The 1sσ level of AlHe¹⁴⁺ at R = 0.12 bohr

An electron in ℝ³ has H = −½Δ − 13/r_A − 2/r_B in atomic units, with A and B fixed 0.12 apart. In ξ = (r_A+r_B)/0.12 and η = (r_B−r_A)/0.12, 1sσ has axial angular momentum m = 0, no node in ξ and no node in η. We enclose the 1sσ eigenvalue E.

Bounds are rounded outwards (lower ones down, upper ones up). Gaps and percentages come from the printed numbers, unless stated otherwise.

At R = 0 the level is the 1s state of charge 15, at −225/2. At large R, 1sσ becomes A's n = 1 parabolic state with n₁ = 0, n₂ = 0, at −169/2.

With E = −(1250/9)p², 2r_Ar_B(H−E) splits into
X = −∂(ξ²−1)∂ + p²(ξ²−1) − 1.8ξ on ξ > 1 and Y = −∂(1−η²)∂ + p²(1−η²) − 1.32η on |η| < 1.
Let α be X's lowest eigenvalue, and β Y's lowest. Both grow with p, and they cancel at the p of 1sσ. So any p and λ with α ≥ λ ≥ −β prove E ≥ −(1250/9)p², and the reverse inequalities prove the reverse.

For a lower bound take p = 0.85 and λ = −0.165, and put ν = 1.8/2p = 18/17 and x = 1.7(ξ−1). Expand in Laguerre functions, f = e^(−x/2) Σ cₖLₖ(x). X is the diagonal 3.4(k+1/2) − ν(ν−1) − 1.8, plus D†D with D = x d/dx + x/2 − 1/17. D†D is a sum of squares that link neighbouring k. Dropping the squares that reach k ≥ 2 can only lower X + 0.165. It leaves a diagonal tail ≥ 6.80 and this form, exact in the proof and rounded here:
0.002716c₀² + 3.403c₁² + (0.05882c₀ + c₁)².
Gaussian elimination, here and below on the exact form, gives the pivots 0.00618 (c₀), 3.84 (c₁). Each negative one counts an eigenvalue under λ, and with no negative pivot, α ≥ −0.165.

On series Σ (2l+1)uₗPₗ(η) of Legendre polynomials, Y − 0.165 has the form Σ [(2l+1)(l²+l−1.485)uₗ² + 1.32(l+1)(uₗ−uₗ₊₁)² + 0.7225(l+1)(l+2)(uₗ−uₗ₊₂)²/(2l+3)]. Dropping the squares that reach l ≥ 4 leaves a tail ≥ 18.515 and this symmetric 4×4 band matrix:
l | diagonal | to l+1 | to l+2 | pivot
0 | 0.3167 | −1.32 | −0.4817 | 0.317
1 | 6.372 | −2.64 | −0.867 | 0.870
2 | 29.66 | −3.96 | – | 4.09
3 | 78.43 | – | – | 59.5
With no negative pivot, β ≥ 0.165 and E ≥ −(1250/9)(0.85)² ≥ −100.4.

For an upper bound keep every square, but set the coefficients with k ≥ 2 or l ≥ 4 to zero, which can only raise α and β. At p = 0.845, λ = −0.17 and ν = 180/169, X + 0.17 gives
−0.009325c₀² + 3.371c₁² + (0.06509c₀ + c₁)² + (−0.9349c₁)²,
which is about −0.0051 at (c₀, c₁) = (1, 0), so α < −0.17. Y − 0.17 gives Σ [(2l+1)(l²+l−1.49)uₗ² + 1.32(l+1)(uₗ−uₗ₊₁)² + 0.714025(l+1)(l+2)(uₗ−uₗ₊₂)²/(2l+3)], which is about −0.11 at (u₀, u₁, u₂, u₃) = (22, 5, 1, 0). So β < 0.17 and E < −99.1.

Keeping N Laguerre and L Legendre terms, and tuning p, gives these bounds on E. The spreads are the distances between the two bounds on α, and on β, at the true p.
N | L | α spread | β spread | lower | upper | gap/(−E) | time
0 | 0 | – | – | −290 | none | – | 5 ms
2 | 2 | 0.0001 | 0.6 | −148 | −97 | 51% | 6 ms
2 | 4 | 0.0001 | 0.001 | −99.825 | −99.735 | 0.090% | 6 ms
2 | 6 | 0.0001 | 2×10⁻⁷ | −99.7447 | −99.7366 | 0.0081% | 6 ms
3 | 6 | 1×10⁻⁵ | 2×10⁻⁷ | −99.73930 | −99.73856 | 0.00074% | 6 ms
4 | 6 | 2×10⁻⁶ | 2×10⁻⁷ | −99.73886 | −99.73875 | 0.00011% | 6 ms
5 | 8 | 3×10⁻⁷ | <10⁻¹¹ | −99.738793 | −99.738776 | 1.7×10⁻⁵% | 7 ms
6 | 8 | 6×10⁻⁸ | <10⁻¹¹ | −99.7387842 | −99.7387807 | 3.5×10⁻⁶% | 6 ms
The first row, with no squares, solves 2p + 0.9/p − 0.81/p² = 3.12. With long cuts but one whole group of squares omitted, the bound is −166 without 1.32(1−η) (66% too low), −136 without p²(1−η²) (36% too low) and −99.91 without D†D (0.17% too low).

Uncertified, the eigenfunctions of X and Y for 1sσ have ⟨ξ⟩ = 1.605, ⟨ξ²⟩ = 2.938, ⟨η⟩ = 0.413 and ⟨η²⟩ = 0.411. So ⟨1/r_A⟩ = (50/3)(1.605 + 0.413)/(2.938 − 0.411) = 13.3, ⟨1/r_B⟩ = (50/3)(1.605 − 0.413)/(2.938 − 0.411) = 7.86. Their unrounded values give ⟨−½Δ⟩ = 89.0 and, by the virial theorem, dE/dR = 90.

Changing B's charge at R = 0.12, cuts that reach a gap of 0.01% before rounding give:
Z_B | p | N | L | E
0 | 0.78 | 1 | 5 | [−84.502, −84.499]
0.5 | 0.80 | 2 | 5 | [−88.225, −88.223]
1 | 0.81 | 2 | 5 | [−92.007, −92.002]
1.5 | 0.83 | 2 | 5 | [−95.846, −95.839]
2 | 0.85 | 2 | 5 | [−99.746, −99.736]
2.5 | 0.86 | 3 | 5 | [−103.71, −103.69]
3 | 0.88 | 3 | 5 | [−107.73, −107.72]
The lowest m = 0 level is concave in Z_B, with slope −⟨1/r_B⟩, so the chords beside 2 prove 7.78 ≤ ⟨1/r_B⟩ ≤ 7.95.